A spin-1 Coulomb problem with Rashba coupling, in a Zeeman field

In effective atomic units, H = ½p² + ½(S_xp_y − S_yp_x) − 0.1S_z − 1/r, with spin-1 matrices S. Enclose E, the lowest level with J_z = L_z + S_z = −1, in the 2D continuum.

Bounds, including intermediate ones, are rounded outwards (lower ones down, upper ones up), and each ε up to which W ≥ 0 is proved is rounded down. Gaps and percentages come from the printed numbers.

Without the attraction, H₀ has the lowest band ½p² − √((½p_y)² + (½p_x)² + 0.1²). At its minimum the spin makes an angle with the field whose cosine is 0.4, and the energy is E₀ = −0.5²/2 − 0.1²/0.5 = −0.145.

Absorbing the coupling into a matrix gauge field costs at most (0.25 + 0.25)/2, so the diamagnetic inequality gives E ≥ −2 − 0.25 − 0.1 = −2.35. Giving 0.4p² to the attraction puts its lowest level in this sector, n = 1/2, at −2/0.8. Then the band of H₀ − 0.4p² starts at −0.5²/0.4 − 0.2·0.1²/0.5 = −0.629. Together, E ≥ −3.129. From above, the trial function e^(−λr) with n, m, spin = 1/2, 0, −1 has ⟨H⟩ = 0.5λ² − 2λ + 0.1, and λ = 2 gives E ≤ −1.9.

To prove E ≥ ε, show that H − ε has no negative eigenvalue. For a share t of the kinetic energy, write H − ε = [t(p² + λ²)/2 − 1/r] + W. The bracket is diagonal in the Sturmians, which are Coulomb functions with the common exponent λ and ⟨1/r⟩ = 1. Its entries are tλn − 1, with n = radial nodes + |m| + ½, so only the first few are negative. If W ≥ 0, then W ≥ WP(PWP)⁻¹PW for any projector P (Aronszajn), and with P on a few Sturmians that leaves a finite matrix. For one function φ, with w = ⟨s, Wφ⟩ on each Sturmian s, the determinant changes sign, so that one negative eigenvalue is lifted, if ⟨φ, Wφ⟩ + Σw²/(tλn − 1) < 0. Sturmians left out of a table have w = 0.

Take t = 0.76, λ = 2 and ε = −2.073. Then the band of H₀ − 0.38p² starts at −0.5²/0.48 − 0.24·0.1²/0.5 ≥ −0.52564. That is at least ε + tλ²/2 = −0.553, so W ≥ 0. For the single Sturmian φ with n, m, spin = 1/2, 0, −1,
  Wφ = [0.24/r + 0.073 + ½(S_xp_y − S_yp_x) − 0.1S_z]φ.
The table has each operator's element between s and φ at λ = 1. By scaling, w is their sum with the weights 0.073/2 = 0.0365, 0.5 and −0.1/2 = −0.05, plus 0.24 for s = φ.
s (n, m, spin) | overlap | S_xp_y − S_yp_x | S_z | w | tλn − 1 | w²/(tλn − 1)
1/2, 0, −1 | 1/2 | 0 | −1/2 | 0.2833 | −0.24 | −0.3344
3/2, 0, −1 | −1/2 | 0 | 1/2 | −0.04325 | 1.28 | 0.0015
3/2, −1, 0 | 0 | −1/2 | 0 | −0.2500 | 1.28 | 0.04883
The last column and ⟨φ, Wφ⟩ = 0.2833 add up to −7.7e-4 < 0. That lifts the bracket's only negative entry, so E ≥ −2.073.

A mixture φ = Σ c·s does better, at t = 0.75, λ = 2 and ε = −2.04. Then the band of H₀ − 0.375p² starts at −0.5²/0.5 − 0.25·0.1²/0.5 = −0.505. That covers ε + tλ²/2 = −0.54. With ⟨X⟩ for ⟨s, Xφ⟩ at λ = 2,
  w = ⟨s, Wφ⟩ = 0.5·n·c + 0.04⟨1⟩ + 0.5⟨S_xp_y − S_yp_x⟩ − 0.1⟨S_z⟩.
s (n, m, spin) | c | ⟨1⟩ | ⟨S_xp_y − S_yp_x⟩ | ⟨S_z⟩ | w | tλn − 1 | w²/(tλn − 1)
1/2, 0, −1 | 8 | 2.0000 | −0.50000 | −2.0000 | 2.0300 | −0.25 | −16.484
3/2, 0, −1 | 0 | −2.0000 | 0 | 2.0000 | −0.28000 | 1.25 | 0.0627
3/2, −1, 0 | 1 | 0.75000 | −4.0000 | 0 | −1.2200 | 1.25 | 1.1907
5/2, 0, −1 | 0 | 0 | 0.50000 | 0 | 0.25000 | 2.75 | 0.0227
5/2, −1, 0 | 0 | −0.43301 | 0 | 0 | −0.017320 | 2.75 | 1.09e-4
5/2, −2, +1 | 0 | 0 | −1.22474 | 0 | −0.61237 | 2.75 | 0.136
Here Σ cw = 15.02 and the last column sums to −15.07. Their total is negative, so E ≥ −2.04.

Now P takes all Sturmians with n ≤ N. The upper bound is Rayleigh–Ritz's in the same shells, with its own λ, and both are checked in interval arithmetic.
N | functions | λ | t | lower | upper | gap/binding | seconds, given λ
1/2 | 1 | 2 | 0.76 | −2.071 | −1.90 | 0.091 | 0.009
3/2 | 3 | 2 | 0.757 | −2.03344 | −2.0256 | 0.0042 | 0.01
5/2 | 6 | 2 | 0.756 | −2.032818 | −2.032739 | 4.2e-5 | 0.01
9/2 | 12 | 2 | 0.75 | −2.032805669 | −2.032805638 | 1.6e-8 | 0.009
The binding energy obeys 1.887805638 ≤ E₀ − E ≤ 1.887805669, and relative gaps use its lower end. The earlier lower bounds fall short of the best upper one by 17% (diamagnetic inequality), 58% (shared kinetic energy), 2.1% (one-function projection) and 0.38% (mixture).

Perturbation theory from −2 adds 0.1 at first order, and −0.125 (|m| = 1) at second order. Its total, −2.02500, is above the best upper bound by 0.41% of the binding energy.

At N = 5/2 and λ = 2, a small t leaves more Sturmians with tλn < 1, and a large t makes W ≥ 0 fail sooner:
t | 1/(tλ) | W ≥ 0 is proved up to ε = | lower
0.08 | 6.25 | −0.315 | none found
0.2 | 2.50 | −0.573 | −2.03370
0.4 | 1.25 | −1.021 | −2.03295
0.756 | 0.661 | −2.030 | −2.032818
0.87 | 0.575 | −2.705 | −2.705

The best Ritz function's moments (uncertified), with the first trial's in brackets, are ⟨1/r⟩ ≈ 3.98 (4.00), ⟨r⟩ ≈ 0.503 (0.500), ⟨S_xp_y − S_yp_x⟩ ≈ −0.542 (0) and ⟨S_z⟩ ≈ −0.947 (−1.00). The weights of abs(m) = 0, 1 and 2 are 0.94874, 0.04921 and 0.00205.

Other levels, bounded the same way:
sector | level | lower | upper | level − E ≥ | ≤
J_z = 1 | 1 | −2.2231 | −2.2230 | −0.1903 | −0.1901
J_z = 0 | 1 | −2.2402 | −2.2401 | −0.2074 | −0.2072
J_z = 2 | 1 | −0.4957 | −0.4956 | 1.5371 | 1.5373

Varying the Zeeman field:
Zeeman field | E₀ | binding at least | at most
0 | −0.125 | 2.0027 | 2.0028
0.05 | −0.13 | 1.9502 | 1.9503
0.1 | −0.145 | 1.8878 | 1.8879
0.2 | −0.205 | 1.7334 | 1.7335
0.4 | −0.4 | 1.3516 | 1.3517